The best constant in an uncertainty relation for ⟨|x|⁵⟩

(a) For a particle on the line and ħ = 1, let K be the infimum of ⟨p²⟩⟨|x|⁵⟩^(2/5). Enclose K, and compare it with Heisenberg's 1/4 for ⟨p²⟩⟨x²⟩.
(b) For a particle on the line and ħ = 1, let K be the infimum of ⟨p²⟩⟨|x|⁵⟩^(2/5) among odd states. Enclose K, and compare it with Heisenberg's 9/4 for ⟨p²⟩⟨x²⟩.

Bounds are rounded outwards (lower ones down, upper ones up). Gaps and percentages come from the rounded numbers as printed, and a percentage after “at least” is rounded down.

(a) Dilating a state turns ⟨p²⟩ + ⟨|x|⁵⟩ into ⟨p²⟩/s² + s⁵⟨|x|⁵⟩. Minimizing over dilations shows that for H = p² + V, with V = |x|⁵, the lowest energy E₀ satisfies K = (5·2^(2/5)·7^(3/5)/49)E₀^(7/5). The ground state has no node, so work among even states. By symmetry all formulas are written for x > 0.

For real W(x), integrating ‖ψ′ + Wψ‖² by parts gives H = A†A + U, with A = d/dx + W and U = V + W′ − W² (W(0) = 0 leaves no boundary term). As A†A ≥ 0, E₀ ≥ inf U, and a number lies under U if the difference can be written with no negative term.

With W = ax, U = x⁵ − a²x² + a, and inf U is largest near a = 0.965. For W = x,
  W′ = 1 and W² = x²
  U = x⁵ − x² + 1
  U − 5/8 = x⁵ − x² + 3/8 = (x − 3/4)²(x³ + 3x²/2 + 27x/16 + 2/3) + x²/48 + 13x/256 ≥ 0
so E₀ ≥ 5/8 = 0.625. Hence K ≥ (5·2^(2/5)·7^(3/5)/49)(5/8)^(7/5) > 0.224.

With W = bx² + ax, U = x⁵ − b²x⁴ − 2abx³ − a²x² + 2bx + a, and inf U is largest near a = 0.909 and b = 0.445. For W = x²/2 + 9x/10,
  W′ = x + 9/10 and W² = x⁴/4 + 9x³/10 + 81x²/100
  U = x⁵ − x⁴/4 − 9x³/10 − 81x²/100 + x + 9/10
  U − 9/10 = x⁵ − x⁴/4 − 9x³/10 − 81x²/100 + x = x²(x − 9/10)²(x + 31/20) + (27/25)x(x − 153/160)² + 7957x/640000 ≥ 0
so E₀ ≥ 9/10 = 0.9. Hence K ≥ (5·2^(2/5)·7^(3/5)/49)(9/10)^(7/5) > 0.373.

Upper bound. The mean energy of any trial state is at least E₀. The state ψ = e^(−a²x²/2) has ⟨xⁿ⁺²⟩/⟨xⁿ⟩ = (n + 1)/(2a²) and ⟨x⟩ = 1/(√π·a), and kinetic energy a²/2. So ⟨H⟩ = a²/2 + 2/(√π·a⁵), which has a minimum near a = 1.28, and a = 4/3 gives E₀ ≤ 8/9 + 243/(512√π) < 1.157. The same formula turns that into K ≤ (5·2^(2/5)·7^(3/5)/49)(1.157)^(7/5) < 0.531.

So 0.373 ≤ K ≤ 0.531, a gap of 32% of K itself. Numerically (uncertified) K ≈ 0.4960. On the same scale the lower bounds 0.224 and 0.373 miss it by 55% and 25%, and the upper by 7.1%. Heisenberg's constant 1/4 is valid but at least 32% too small.

(b) Minimizing over dilations shows that for H = p² + V, with V = |x|⁵, the lowest energy E₀ among odd states satisfies K = (5·2^(2/5)·7^(3/5)/49)E₀^(7/5). Writing ψ = xf(|x|) makes f a radial function in 3 dimensions, with ∇²f = f″ + 2f′/x and weight x². Below, x stands for |x|.

For real W(x), integrating ‖f′ + Wf‖² by parts gives H = A†A + U, with A = d/dx + W and U = V + div W − W², where div W = W′ + 2W/x (it is enough to treat f that vanish near x = 0).

With W = ax, U = x⁵ − a²x² + 3a, and inf U is largest near a = 1.55. For W = 3x/2,
  div W = 9/2 and W² = 9x²/4
  U = x⁵ − 9x²/4 + 9/2
  U − 16/5 = x⁵ − 9x²/4 + 13/10 = (x − 1)²(x³ + 2x² + 3x + 1/2) + (5/4)(x − 4/5)² ≥ 0
so E₀ ≥ 16/5 = 3.2. Hence K ≥ (5·2^(2/5)·7^(3/5)/49)(16/5)^(7/5) = 64·35^(3/5)/245 > 2.20.

Upper bound. The state f = e^(−a²x²/2) has ⟨xⁿ⁺²⟩/⟨xⁿ⟩ = (n + 3)/(2a²) and ⟨x⟩ = 2/(√π·a), and kinetic energy 3a²/2. So ⟨H⟩ = 3a²/2 + 12/(√π·a⁵), which has a minimum near a = 1.41, and a = 7/5 gives E₀ ≤ 147/50 + 37500/(16807√π) < 4.199. The same formula turns that into K ≤ (5·2^(2/5)·7^(3/5)/49)(4.199)^(7/5) < 3.23.

Power means grow with the power, so Heisenberg's relation gives K ≥ 9/4 = 2.25, which beats completing the square here.

So 2.25 ≤ K ≤ 3.23, a gap of 32% of K itself. Numerically (uncertified) K ≈ 3.108. On the same scale the lower bounds 2.20 and 2.25 miss it by 29% and 28%, and the upper by 3.9%.